Order of two Bloch levels at k = (0, 1/2, 1/2) in a body-centred orthorhombic lattice with space group Immm

A particle in the infinite continuum has H = −∇² + V, with

V = 0.2 C₁ + 0.2 C₂ − 0.1 C₃
C₁ = cos x cos z
C₂ = cos y cos z
C₃ = cos 2z

The coordinates are the phases bᵢ·r of the conventional cell's reciprocal basis, so ∇² = ∂x² + 1.5∂y² + 0.5∂z², with energies in units of ħ²b₁²/2m. Reciprocal vectors G = (h, j, l) have integer entries with h + j + l even, and |G|² = h² + 1.5j² + 0.5l².

At Bloch vector k = (0, 1/2, 1/2), sector A is even under (x, y, z) → (−x, y, z), and odd under (−x, −y, −z). Sector B is even under (−x, y, z) and (−x, −y, −z). Bound their lowest levels, E_A and E_B, and Δ = E_B − E_A.

Bounds are rounded outwards (lower ones down, upper ones up). Percentages and bounds on Δ come from the printed numbers.

Term by term, V ≥ v = −(0.2×1 + 0.2×1 + 0.1×1) = −0.5.

Sector A has symmetrized waves of kinetic energy 0.5, 1.5, 1.5, …, of which ten are needed.

function | kinetic energy t | mean square
f₁ = sin(y/2 + z/2) | 0.5 | 1/2
f₂ = cos x sin(y/2 − z/2) | 1.5 | 1/4
f₃ = sin(y/2 − 3z/2) | 1.5 | 1/2
f₄ = cos x sin(y/2 + 3z/2) | 2.5 | 1/4
f₅ = sin(3y/2 − z/2) | 3.5 | 1/2
f₆ = sin(y/2 + 5z/2) | 3.5 | 1/2
f₇ = cos x sin(y/2 − 5z/2) | 4.5 | 1/4
f₈ = sin(3y/2 + 3z/2) | 4.5 | 1/2
f₉ = sin(3y/2 − 5z/2) | 6.5 | 1/2
f₁₀ = sin(y/2 − 7z/2) | 6.5 | 1/2

C₁f₁ = (1/2) f₂ + (1/2) f₄
C₂f₁ = −(1/4) f₁ − (1/4) f₃ + (1/4) f₅ + (1/4) f₈
C₃f₁ = (1/2) f₃ + (1/2) f₆
Vf₁ = −0.05 f₁ + 0.1 f₂ − 0.1 f₃ + 0.1 f₄ + 0.05 f₅ − 0.05 f₆ + 0.05 f₈
C₁f₃ = (1/2) f₂ + (1/2) f₇
C₂f₃ = −(1/4) f₁ + (1/4) f₅ − (1/4) f₆ + (1/4) f₉
C₃f₃ = (1/2) f₁ + (1/2) f₁₀
Vf₃ = −0.1 f₁ + 0.1 f₂ + 0.05 f₅ − 0.05 f₆ + 0.1 f₇ + 0.05 f₉ − 0.05 f₁₀

So f₁ has energy θ = 0.5 − 0.05 = 0.45, and squared couplings (after normalization) w₂ = 0.1²/2 = 0.005, w₃ = 0.1² = 0.01, w₄ = 0.1²/2 = 0.005, w₅ = 0.05² = 0.0025, w₆ = 0.05² = 0.0025 and w₈ = 0.05² = 0.0025. Orthogonal to f₁ and f₃, H ≥ t + v ≥ 1.5 − 0.5 = 1. So E = 0.4239 is a lower bound if the Schur complement of H − E on f₁ and f₃ is nonnegative. Each other function lowers that by at most the product of its couplings over t + v − E, which leaves 1/2 × [[a, b], [b, c]], with
a = 0.0261 − 0.005/0.5761 − 0.005/1.5761 − 0.005/2.5761 − 0.0025/3.5761 ≥ 0.0116
c = 1.0761 − 0.005/0.5761 − 0.005/2.5761 − 0.005/3.5761 − 0.005/5.5761 ≥ 1.06318
|b| = |−0.1 − 0.005/0.5761 − 0.005/2.5761| ≤ 0.11062
As a > 0 and ac ≥ b², E_A ≥ 0.4239. From above, f₁ + u f₃ has energy (0.45 − 0.2 u + 1.5 u²)/(1 + u²), and u = 0.094 gives E_A ≤ 0.4406.

Sector B starts at t = 0.5, 1.5, 1.5, …, of which twelve are needed.

function | t | mean square
g₁ = cos(y/2 + z/2) | 0.5 | 1/2
g₂ = cos x cos(y/2 − z/2) | 1.5 | 1/4
g₃ = cos(y/2 − 3z/2) | 1.5 | 1/2
g₄ = cos x cos(y/2 + 3z/2) | 2.5 | 1/4
g₅ = cos(3y/2 − z/2) | 3.5 | 1/2
g₆ = cos(y/2 + 5z/2) | 3.5 | 1/2
g₇ = cos 2x cos(y/2 + z/2) | 4.5 | 1/4
g₈ = cos x cos(3y/2 + z/2) | 4.5 | 1/4
g₉ = cos x cos(y/2 − 5z/2) | 4.5 | 1/4
g₁₀ = cos(3y/2 + 3z/2) | 4.5 | 1/2
g₁₁ = cos 2x cos(y/2 − 3z/2) | 5.5 | 1/4
g₁₂ = cos x cos(3y/2 − 3z/2) | 5.5 | 1/4

C₁g₁ = (1/2) g₂ + (1/2) g₄
C₂g₁ = (1/4) g₁ + (1/4) g₃ + (1/4) g₅ + (1/4) g₁₀
C₃g₁ = (1/2) g₃ + (1/2) g₆
Vg₁ = 0.05 g₁ + 0.1 g₂ + 0.1 g₄ + 0.05 g₅ − 0.05 g₆ + 0.05 g₁₀
C₁g₂ = (1/4) g₁ + (1/4) g₃ + (1/4) g₇ + (1/4) g₁₁
C₂g₂ = (1/4) g₂ + (1/4) g₄ + (1/4) g₈ + (1/4) g₁₂
C₃g₂ = (1/2) g₄ + (1/2) g₉
Vg₂ = 0.05 g₁ + 0.05 g₂ + 0.05 g₃ + 0.05 g₇ + 0.05 g₈ − 0.05 g₉ + 0.05 g₁₁ + 0.05 g₁₂

Here θ = 0.5 + 0.05 = 0.55, and w₂ = 0.1²/2 = 0.005, w₄ = 0.1²/2 = 0.005, w₅ = 0.05² = 0.0025, w₆ = 0.05² = 0.0025 and w₁₀ = 0.05² = 0.0025. Keeping g₁ and g₂, with E = 0.5388 below 1.5 − 0.5:
a = 0.0112 − 0.005/1.4612 − 0.005/2.4612 − 0.0025/3.4612 ≥ 0.00502
c = 0.5056 − 0.0025/0.4612 − 0.00375/3.4612 − 0.0025/4.4612 ≥ 0.49853
b = 0.05
As a > 0 and ac ≥ b², E_B ≥ 0.5388. From above, g₁ + u g₂ has energy (0.55 + 0.1 u + 0.775 u²)/(1 + 0.5 u²), and u = −0.1 gives E_B ≤ 0.5451.

So far 0.0982 ≤ Δ ≤ 0.1212, which already puts A lower. Now let P project on a sector's n functions of least kinetic energy, listed above or not. Ritz's upper bound ignores the rest. Schur's lower bound keeps the couplings to them, but lowers V to −0.5 among them. Aronszajn's lowers W = V + 0.5 ≥ 0 to WP(PWP)⁻¹PW, and also bounds the second level, which Temple's inequality needs.

sector | n | Ritz (upper) | Schur | Aronszajn | Temple | (upper − best lower)/splitting | time
A | 1 | 0.450 | 0.418 | 0.420 | 0.399 | 27% | 4 ms
A | 3 | 0.4347 | 0.4277 | 0.4279 | 0.4194 | 6.1% | 4 ms
A | 10 | 0.429011 | 0.428982 | 0.428983 | 0.428854 | 0.025% | 5 ms
A | 22 | 0.42898492 | 0.42898464 | 0.42898464 | 0.42898212 | 0.00025% | 6 ms
B | 1 | 0.550 | 0.533 | 0.533 | 0.511 | 15% | 5 ms
B | 3 | 0.5450 | 0.5388 | 0.5389 | 0.5311 | 5.5% | 5 ms
B | 10 | 0.539997 | 0.539983 | 0.539983 | 0.539923 | 0.013% | 5 ms
B | 22 | 0.53998513 | 0.53998490 | 0.53998490 | 0.53998272 | 0.00021% | 6 ms

Hence 0.11099998 ≤ Δ ≤ 0.11100049, and A is lower. Among all the levels at this k (uncertified), E_A is band 1 and E_B is band 2.

First-order perturbation theory gives Δ = 0.1. Second order gives 0.45 − 0.015/1 − 0.005/2 − 0.005/3 − 0.0025/4 ≈ 0.43021 for A, which is provably too high, by about 1.1% of |Δ|. For B it gives 0.55 − 0.005/1 − 0.005/2 − 0.005/3 − 0.0025/4 ≈ 0.54021, which is provably too high, by about 0.20% of |Δ|.

Against E_B ≈ 0.53998492 (from a more precise calculation), at n = 10 the Ritz value, 0.53999631, is 0.00001139 too high and the Schur bound, 0.53998386, is 0.00000106 too low. The omitted part of the state has mean kinetic energy 6.1 and mean potential −0.04 (uncertified), where the bound assumes −0.5. Giving every omitted function the least of their kinetic energies, 5.5, makes the Schur bound 0.53998158, which multiplies its error by 3.2.